Local energies for the quantum dimer model on a graph of twelve sites and 23 bonds

The bonds ⟨ij⟩ are 1–2, 1–3, 1–4, 2–4, 2–5, 2–6, 3–4, 3–7, 3–8, 4–6, 4–8, 4–9, 5–6, 5–10, 6–9, 6–10, 6–11, 7–8, 8–9, 8–12, 9–11, 9–12, 10–11. The states are the coverings of all sites by disjoint bonds. Each way of re-pairing two dimers has amplitude −t, and adds v to the energy of the covering that allows it. Enclose the lowest eigenvalue E₀ for
  (a) t = 1; v = −2
  (b) t = 3; v = −2

Bounds are rounded outwards (lower ones down, upper ones up). Percentages come from the rounded numbers as printed.

(a) No off-diagonal element is positive, so by Perron–Frobenius some ground state is nonnegative and has every symmetry. The amplitudes are ψ₁ on [1–2 3–4 5–6 7–8 9–12 10–11], ψ₂ on [1–2 3–4 5–10 6–11 7–8 9–12], ψ₃ on [1–2 3–7 4–6 5–10 8–12 9–11], ψ₄ on [1–2 3–7 4–8 5–6 9–12 10–11], ψ₅ on [1–2 3–7 4–8 5–10 6–11 9–12], ψ₆ on [1–2 3–7 4–9 5–6 8–12 10–11], ψ₇ on [1–2 3–7 4–9 5–10 6–11 8–12], ψ₈ on [1–3 2–4 5–6 7–8 9–12 10–11], ψ₉ on [1–3 2–4 5–10 6–11 7–8 9–12], ψ₁₀ on [1–3 2–5 4–6 7–8 9–12 10–11], ψ₁₁ on [1–4 2–5 3–7 6–9 8–12 10–11], ψ₁₂ on [1–4 2–5 3–7 6–10 8–12 9–11], ψ₁₃ on [1–4 2–6 3–7 5–10 8–12 9–11]. On the amplitudes, H acts as
  (Hψ)₁ = −6ψ₁ − ψ₂ − ψ₄ − ψ₈
  (Hψ)₂ = −ψ₁ − 6ψ₂ − ψ₅ − ψ₉
  (Hψ)₃ = −4ψ₃ − ψ₇ − ψ₁₃
  (Hψ)₄ = −ψ₁ − 6ψ₄ − ψ₅ − ψ₆
  (Hψ)₅ = −ψ₂ − ψ₄ − 6ψ₅ − ψ₇
  (Hψ)₆ = −ψ₄ − 4ψ₆ − ψ₇
  (Hψ)₇ = −ψ₃ − ψ₅ − ψ₆ − 6ψ₇
  (Hψ)₈ = −ψ₁ − 6ψ₈ − ψ₉ − ψ₁₀
  (Hψ)₉ = −ψ₂ − ψ₈ − 4ψ₉
  (Hψ)₁₀ = −ψ₈ − 2ψ₁₀
  (Hψ)₁₁ = −2ψ₁₁ − ψ₁₂
  (Hψ)₁₂ = −ψ₁₁ − 4ψ₁₂ − ψ₁₃
  (Hψ)₁₃ = −ψ₃ − ψ₁₂ − 4ψ₁₃
The row sums are −9, −9, −6, −9, −9, −6, −9, −9, −6, −3, −3, −6, −6, so E₀ ≥ −9 (Gershgorin).

For any positive ψ, the lowest level is a weighted average of the entry-by-entry ratios Hψ/ψ, as the overlap of ψ with that nonnegative ground state shows. So the least ratio is a lower bound (Barta), while ⟨H⟩ is an upper bound. ψ = (5, 5, 1, 5, 5, 2, 3, 3, 2, 1, 1, 1, 1) gives Hψ = (−43, −42, −8, −42, −43, −16, −26, −26, −16, −5, −3, −6, −6), with ratios of about −8.6, −8.4, −8, −8.4, −8.6, −8, −8.67, −8.67, −8, −5, −3, −6, −6. The least gives E₀ ≥ −26/3 ≥ −8.6667, and ⟨H⟩ = (−215 − 210 − 8 − 210 − 215 − 32 − 78 − 78 − 32 − 5 − 3 − 6 − 6)/(25 + 25 + 1 + 25 + 25 + 4 + 9 + 9 + 4 + 1 + 1 + 1 + 1) = −1098/131 ≤ −8.3816.

ψ = (20, 19, 3, 19, 20, 7, 12, 12, 7, 2, 1, 1, 1) gives Hψ = (−170, −161, −25, −161, −170, −59, −102, −101, −59, −16, −3, −6, −8), with ratios of about −8.5, −8.47, −8.33, −8.47, −8.5, −8.43, −8.5, −8.42, −8.43, −8, −3, −6, −8. The least gives E₀ ≥ −17/2 = −8.5, and ⟨H⟩ = (−3400 − 3059 − 75 − 3059 − 3400 − 413 − 1224 − 1212 − 413 − 32 − 3 − 6 − 8)/(400 + 361 + 9 + 361 + 400 + 49 + 144 + 144 + 49 + 4 + 1 + 1 + 1) = −4076/481 ≤ −8.4740.

Hence −8.5 ≤ E₀ ≤ −8.4740, a gap of 1.1% of the trial energy's depth below the best unsymmetrized configuration (at −6). Numerically (uncertified) E₀ ≈ −8.4784, so the lower bound has 83% of the slack.

(b) Now
  (Hψ)₁ = −6ψ₁ − 3ψ₂ − 3ψ₄ − 3ψ₈
  (Hψ)₂ = −3ψ₁ − 6ψ₂ − 3ψ₅ − 3ψ₉
  (Hψ)₃ = −4ψ₃ − 3ψ₇ − 3ψ₁₃
  (Hψ)₄ = −3ψ₁ − 6ψ₄ − 3ψ₅ − 3ψ₆
  (Hψ)₅ = −3ψ₂ − 3ψ₄ − 6ψ₅ − 3ψ₇
  (Hψ)₆ = −3ψ₄ − 4ψ₆ − 3ψ₇
  (Hψ)₇ = −3ψ₃ − 3ψ₅ − 3ψ₆ − 6ψ₇
  (Hψ)₈ = −3ψ₁ − 6ψ₈ − 3ψ₉ − 3ψ₁₀
  (Hψ)₉ = −3ψ₂ − 3ψ₈ − 4ψ₉
  (Hψ)₁₀ = −3ψ₈ − 2ψ₁₀
  (Hψ)₁₁ = −2ψ₁₁ − 3ψ₁₂
  (Hψ)₁₂ = −3ψ₁₁ − 4ψ₁₂ − 3ψ₁₃
  (Hψ)₁₃ = −3ψ₃ − 3ψ₁₂ − 4ψ₁₃
The row sums are −15, −15, −10, −15, −15, −10, −15, −15, −10, −5, −5, −10, −10, so E₀ ≥ −15.

ψ = (6, 6, 2, 6, 6, 3, 4, 4, 3, 1, 1, 1, 1) gives Hψ = (−84, −81, −23, −81, −84, −42, −57, −54, −42, −14, −5, −10, −13), with ratios −14, −13.5, −11.5, −13.5, −14, −14, −14.25, −13.5, −14, −14, −5, −10, −13. The least gives E₀ ≥ −57/4 = −14.25, and ⟨H⟩ = (−504 − 486 − 46 − 486 − 504 − 126 − 228 − 216 − 126 − 14 − 5 − 10 − 13)/(36 + 36 + 4 + 36 + 36 + 9 + 16 + 16 + 9 + 1 + 1 + 1 + 1) = −1382/101 ≤ −13.6831.

ψ = (20, 19, 5, 19, 20, 10, 14, 13, 10, 4, 1, 1, 2) gives Hψ = (−273, −264, −68, −264, −276, −139, −189, −180, −136, −47, −5, −13, −26), with ratios of about −13.65, −13.89, −13.6, −13.89, −13.8, −13.9, −13.5, −13.85, −13.6, −11.75, −5, −13, −13. The least gives E₀ ≥ −139/10 = −13.9, and ⟨H⟩ = (−5460 − 5016 − 340 − 5016 − 5520 − 1390 − 2646 − 2340 − 1360 − 188 − 5 − 13 − 52)/(400 + 361 + 25 + 361 + 400 + 100 + 196 + 169 + 100 + 16 + 1 + 1 + 4) ≤ −13.7516.

Hence −13.9 ≤ E₀ ≤ −13.7516, a gap of 1.9% of the trial energy's depth below the best unsymmetrized configuration (at −6). Numerically E₀ ≈ −13.7605, so the lower bound has 94% of the slack.